Electron capture from hydrogen (n = 2) into Na¹⁰⁺ (n = 14)

An electron in ℝ³ has H = −½Δ − 11/r_A − 1/r_B in atomic units, with A and B fixed R apart. In ξ = (r_A+r_B)/R and η = (r_B−r_A)/R, the level 14rπ of NaH¹¹⁺ has axial angular momentum m = 1, no node in ξ and 12 nodes in η, and 15tπ has one more in η (the names are those of the united atom). How close do their energies E come for 40 ≤ R ≤ 60?

Bounds are rounded outwards (lower ones down, upper ones up). Percentages and the tables' bounds on the gap come from the printed numbers.

A's n = 14 parabolic state with n₁ = 0, n₂ = 12 has E ≈ −0.3087 − 1/R − 252/(11R²) − 541.8/R³, and B's n = 2 state with n₂ = 0 has E ≈ −1/8 − 11/R + 66/R³. To order 1/R these uncertified curves meet at 10/(9/49) = 54.4, and with all their terms at 50.7. Their combinations have 12 + 0 = 12 or 13 nodes in η.

With E = −2p²/R², 2r_Ar_B(H−E) is the sum of X = −∂(ξ²−1)∂ + 1/(ξ²−1) + p²(ξ²−1) − 12Rξ on ξ > 1 and Y = −∂(1−η²)∂ + 1/(1−η²) + p²(1−η²) − 10Rη on |η| < 1. Both levels use X's lowest eigenvalue α, with Y's 13th or 14th β. Those never coincide, so 14rπ and 15tπ can't cross. As α + β grows with p and vanishes at a level, the level is above a trial energy exactly when α + β > 0 there. On Laguerre and Legendre series, X and Y are diagonal plus a sum of squares. Dropping the squares beyond a cut gives exact floors under α and β, and zeroing the coefficients beyond it gives ceilings.
At R = 49.85 and p = 20.76, 14rπ has α ≤ −547.6 and β ≤ 547.1, so α + β ≤ −0.5, and 15tπ has α ≥ −547.7 and β ≥ 547.9, so α + β ≥ 0.2. In Y, 431.0(1−η²) − 498.5η crests at η = −0.58 with the value 575.1, 28.1 above 14rπ's β ≈ 547.0, so the electron has to tunnel from B to A.

At 49.85, cuts at N Laguerre and L Legendre terms give:
N | L | 14rπ | 15tπ | apart by at least | time
3 | 24 | [−0.877, −0.332] | [−0.766, −0.305] | overlap | 10 ms
3 | 27 | [−0.619, −0.346] | [−0.514, −0.323] | overlap | 10 ms
3 | 30 | [−0.401, −0.346] | [−0.358, −0.338] | overlap | 20 ms
3 | 33 | [−0.3570, −0.3471] | [−0.3553, −0.3454] | overlap | 20 ms
4 | 36 | [−0.34773, −0.34757] | [−0.34641, −0.34625] | 0.00116 | 20 ms
5 | 39 | [−0.34760, −0.34759] | [−0.34628, −0.34627] | 0.00131 | 20 ms

From 40 to 60 the two trade places. The last column has each one's probability (uncertified) of being on B's side of the crest in Y's potential.
R | 14rπ | 15tπ | gap ≤ | on B
40 | [−0.402, −0.401] | [−0.369, −0.368] | 0.034 | 0.80, 0.13
49 | [−0.3511, −0.3510] | [−0.3482, −0.3481] | 0.0030 | 0.89, 0.10
49.5 | [−0.3489, −0.3488] | [−0.3472, −0.3471] | 0.0018 | 0.73, 0.26
49.85 | [−0.347596, −0.347595] | [−0.346277, −0.346276] | 0.00132 | 0.41, 0.59
50.2 | [−0.3468, −0.3467] | [−0.3451, −0.3450] | 0.0018 | 0.13, 0.87
51 | [−0.3454, −0.3453] | [−0.3417, −0.3416] | 0.0038 | 0.02, 0.98
60 | [−0.337, −0.336] | [−0.309, −0.308] | 0.029 | <0.01, >0.99

A table says nothing between its rows, but the product RE falls as R grows, by the virial theorem. So on a stretch [x, y] the gap is at least (y × 15tπ's floor at y − x × 14rπ's ceiling at x)/y. For instance,
on [55.7, 60], (55.7×0.339 − 60×0.309)/60 ≥ 0.00570;
on [53.3, 55.7], (53.3×0.342 − 55.7×0.324)/55.7 ≥ 0.00326;
on [51.9, 53.3], (51.9×0.3441 − 53.3×0.3323)/53.3 ≥ 0.00276;
on [49.9, 50.01], (49.9×0.34745 − 50.01×0.34574)/50.01 ≥ 0.000945;
on [49.8, 49.9], (49.8×0.34774 − 49.9×0.34612)/49.9 ≥ 0.000923;
on [49.7, 49.8], (49.7×0.34808 − 49.8×0.34643)/49.8 ≥ 0.000951;
on [41.6, 45.5], (41.6×0.391 − 45.5×0.356)/45.5 ≥ 0.00148;
on [40, 41.6], (40×0.401 − 41.6×0.365)/41.6 ≥ 0.0205.
19 stretches prove a gap of at least 0.000800, 33 stretches (1.2 s) prove 0.00120, and 72 stretches (2.2 s) prove 0.00130. So the least gap is in [0.00130, 0.00132], which fixes it to 1.5%; its top end is 1.1% of hydrogen's n = 2 binding energy.

The slopes of the two series differ by 10/R² − 45.8/R³ − 1824/R⁴ = 0.00335 at R = 49.9. With that, Landau–Zener theory (no bound) gives even odds of capture in one passage at the radial speed π(0.00132)²/(2 ln 2 × 0.00335) = 0.0012.